Is there a complete gap above band 8 of a rhombohedral lattice with space group R3̄c?

An atom in the infinite continuum has H = −∇² + V with

V = −0.8 [cos(x + 4z) + cos(y − 4z) + cos(x − y − 4z)] − [sin(2x − y) − sin(x − 2y) − sin(x + y)] sin 3z.

The coordinates are the phases bᵢ·r of the conventional cell's reciprocal basis, so ∇² = ∂x² + ∂x∂y + ∂y² + 0.1∂z², with energies in units of ħ²b₁²/2m. Reciprocal vectors G = (h, j, l) have integer entries with j + l − h divisible by 3, and |G|² = h² + hj + j² + 0.1l². Bound Δ = min E₉(k) − max E₈(k), over the whole Brillouin zone of the primitive cell. Γ is the point k = 0.

Bounds are rounded outwards (lower ones down, upper ones up), and squared distances are rounded up. Percentages and bounds on Δ come from the printed numbers, unless marked “before rounding” or “by slope”.

Term by term V ≥ −(0.8×3 + 1×3) = −5.4, and subdividing the cell proves V ≥ v = −2.84. Treated as separate oscillators (uncertified), the wells give no gap above band 8, to the digits shown.

well at (in units of π) | per primitive cell | V | curvatures κ | quanta √(2κ) | lowest level
(0, 0.55, 1/2) | 6 | −2.83 | 2.23, 2.43, 5.68 | 2.11, 2.20, 3.37 | 1.01
(0, 0, 0) | 4 | −2.40 | 1.20, 1.20, 3.84 | 1.55, 1.55, 2.77 | 0.54

Symmetry and time reversal leave 1/12 of the zone, a polyhedron with corners (0, 0, 3/2), (0, 0, −3/2), (3/5, 0, −1/2), (2/5, 0, 3/2), (2/5, 0, −3/2), (11/30, 11/30, 0), (7/15, 4/15, −1/2), (4/15, 4/15, 3/2) and (4/15, 4/15, −3/2), where |k|² ≤ 0.439. Plane waves up to a cutoff give upper bounds. On the rest H(k) ≥ d(G) = (|G| − |k|max)² − 2.84. If every d exceeds 1.4, subtracting Σ V|G⟩⟨G|V/(d − 1.4) over them (Schur) gives a lower matrix, whose levels below 1.4 are lower bounds at every k. Where a coarse search puts the edges, the two matrices give:

G² up to | waves | least d | E₈ at (0, 1/2, 1) | E₉ at (1/2, 0, 1/2)
3 | 27 | (√3.5 − 0.662)² − 2.84 ≈ −1.4 | ≤ 1.278, no lower bound | ≤ 1.282, no lower bound
5.6 | 65 | (√5.9 − 0.662)² − 2.84 ≈ 0.3 | ≤ 0.962, no lower bound | ≤ 1.067, no lower bound
9.5 | 157 | (√9.9 − 0.662)² − 2.84 ≈ 3.3 | [0.794, 0.875] | [0.940, 0.980]
14.4 | 285 | (√14.6 − 0.662)² − 2.84 ≈ 7.1 | [0.8473, 0.8510] | [0.9648, 0.9677]
19.4 | 453 | (√20.1 − 0.662)² − 2.84 ≈ 11.8 | [0.84877, 0.84916] | [0.96639, 0.96662]

With 453 waves, the symmetry points and corners show that Δ ≤ 0.967 − 0.848 = 0.119:

k | levels for V = 0 | lower bands, roughly | E₈ | E₉
Γ | 0, 9/10 (×2), 11/10 (×6) | −0.51, −0.06, 0.06, 0.32, 0.34, 0.34, 0.42 | [0.419, 0.420] | [1.018, 1.019]
(0, 0, 3/2) | 9/40 (×2), 41/40 (×6), 13/8 (×6) | −0.35, −0.35, 0.23, 0.23, 0.36, 0.36, 0.36 | [0.361, 0.362] | [1.309, 1.310]
(1/2, 0, 1/2) | 11/40 (×2), 7/8 (×2), 39/40 (×4), 59/40 (×2) | −0.29, −0.29, −0.03, −0.03, 0.38, 0.38, 0.63 | [0.630, 0.632] | [0.966, 0.967]
(0, 1/2, 1) | 7/20 (×2), 13/20 (×2), 3/4 (×2), 33/20 (×4) | −0.25, −0.21, −0.19, 0.03, 0.21, 0.35, 0.68 | [0.848, 0.850] | [1.015, 1.017]
(3/5, 0, −1/2) | 0.39 (×3), 0.79 (×2), 0.99, 1.39 (×2), 1.59 (×3) | −0.25, −0.24, −0.18, 0.04, 0.23, 0.43, 0.65 | [0.740, 0.741] | [1.027, 1.028]
(11/30, 11/30, 0) | 0.40 (×3), 0.70 (×2), 1.20, 1.30 (×2), 1.50 (×2) | −0.22, −0.19, −0.18, −0.13, 0.36, 0.40, 0.63 | [0.673, 0.674] | [1.106, 1.108]
(7/15, 4/15, −1/2) | 0.44 (×4), 1.04 (×2), 1.24 (×2), 1.64 (×2) | −0.22, −0.22, −0.14, −0.14, 0.39, 0.39, 0.64 | [0.639, 0.641] | [1.118, 1.120]

In between, use that H(k) − |k|² is affine in k. Cut the domain into seven cells and freeze the eight lowest states of each centre. Their top Ritz value is at least E₈ and convex in k, so the corners prove E₈ ≤ 1.274:

corners (worst 6 cells) | top Ritz value there
(0, 0, 3/2), (11/30, 11/30, 0), (7/15, 4/15, −1/2), (4/15, 4/15, −3/2) | 1.274, 0.792, 0.876, 1.083
(0, 0, 3/2), (3/5, 0, −1/2), (2/5, 0, −3/2), (4/15, 4/15, −3/2) | 1.264, 1.042, 0.930, 1.061
(0, 0, 3/2), (3/5, 0, −1/2), (7/15, 4/15, −1/2), (4/15, 4/15, −3/2) | 1.256, 0.981, 0.932, 1.093
(0, 0, 3/2), (0, 0, −3/2), (2/5, 0, −3/2), (4/15, 4/15, −3/2) | 1.223, 0.683, 0.892, 1.003
(0, 0, 3/2), (3/5, 0, −1/2), (11/30, 11/30, 0), (7/15, 4/15, −1/2) | 1.218, 0.956, 0.790, 0.889
(0, 0, 3/2), (3/5, 0, −1/2), (2/5, 0, 3/2), (4/15, 4/15, 3/2) | 0.841, 1.134, 0.785, 0.836

For E₉, cut the domain afresh, and in each cell add to the lower matrix a large multiple of the projector on the centre's eight lowest states. That has rank eight, so the least eigenvalue μ is still at most E₉. For any point c, μ − |k − c|² is concave in k, so its least value at the corners bounds the whole cell. With rounded entries this gives E₉ ≥ 0.423:

corners (worst 6 cells) | μ there | c | squared distance to c | least difference
(0, 0, 3/2), (3/5, 0, −1/2), (2/5, 0, −3/2), (4/15, 4/15, −3/2) | 0.628, 0.820, 0.964, 0.793 | (0.11, 0.11, 0.22) | 0.201, 0.251, 0.361, 0.370 | 0.423
(0, 0, 3/2), (3/5, 0, −1/2), (7/15, 4/15, −1/2), (4/15, 4/15, −3/2) | 0.613, 0.850, 0.866, 0.832 | (0.11, 0.11, 0.3) | 0.181, 0.263, 0.272, 0.398 | 0.432
(0, 0, 3/2), (11/30, 11/30, 0), (7/15, 4/15, −1/2), (4/15, 4/15, −3/2) | 0.602, 0.942, 0.941, 0.866 | (0.1, 0.1, 0.36) | 0.160, 0.227, 0.298, 0.430 | 0.436
(0, 0, 3/2), (0, 0, −3/2), (2/5, 0, −3/2), (4/15, 4/15, −3/2) | 0.660, 0.992, 0.988, 0.787 | (0.12, 0.12, 0.17) | 0.221, 0.323, 0.339, 0.344 | 0.439
(0, 0, 3/2), (3/5, 0, −1/2), (11/30, 11/30, 0), (7/15, 4/15, −1/2) | 0.610, 0.873, 0.963, 0.955 | (0.2, 0, 0.85) | 0.083, 0.343, 0.296, 0.396 | 0.527
(0, 0, 3/2), (3/5, 0, −1/2), (11/30, 11/30, 0), (4/15, 4/15, 3/2) | 0.679, 0.825, 0.874, 1.007 | (0.24, 0, 0.69) | 0.124, 0.272, 0.245, 0.145 | 0.553

Conversely, E₈ ≥ 0.84877 at (0, 1/2, 1) and E₉ ≤ 0.95246 at (17/40, 0, 5/8), found by the bisection below, so Δ ≤ 0.10369. The slack is the distance to that, as a share of its size. Now bisect the worst cell repeatedly, each half keeping its parent's bound if that is better. Here the corner values and distances aren't rounded. For comparison, the last column uses only that √(E + 2.84) has slope at most 1 in k, with at least as many cells.

cells | max E₈ ≤ | min E₉ ≥ | Δ ≥ | slack | time | Δ ≥, by slope
7 + 7 | 1.274 | 0.426 | −0.848 | 918% | 1.1 s | −5.317
40 + 40 | 0.994 | 0.831 | −0.163 | 257% | 9.6 s | −2.030
200 + 200 | 0.857 | 0.943 | 0.086 | 17% | 46 s | −0.960
800 + 800 | 0.84916 | 0.95223 | 0.10307 | 0.60% | 180 s | −0.468

So 0.10307 ≤ Δ ≤ 0.10369, and the gap is complete. Before rounding, the cutoff's uncertainty in the two levels behind the upper bound makes up 96% of this interval. Discarding the cells whose bounds rule them out puts the maximum within 0.08 of (0, 1/2, 1), up to symmetry. The symmetry points and corners alone overestimate Δ by at least 0.966 − 0.85 − 0.1037 = 0.0123.

The same proof at other depths gives:

V scaled by | max E₈ | min E₉ | Δ
0.25 | [1.589, 1.597] | [1.109, 1.135] | [−0.488, −0.454]
0.5 | [1.423, 1.432] | [1.094, 1.117] | [−0.338, −0.306]
0.75 | [1.162, 1.173] | [1.068, 1.079] | [−0.105, −0.083]
1 | [0.84877, 0.84916] | [0.95223, 0.95246] | [0.10307, 0.10369]

The gap opens between 0.75 and 1 times this depth.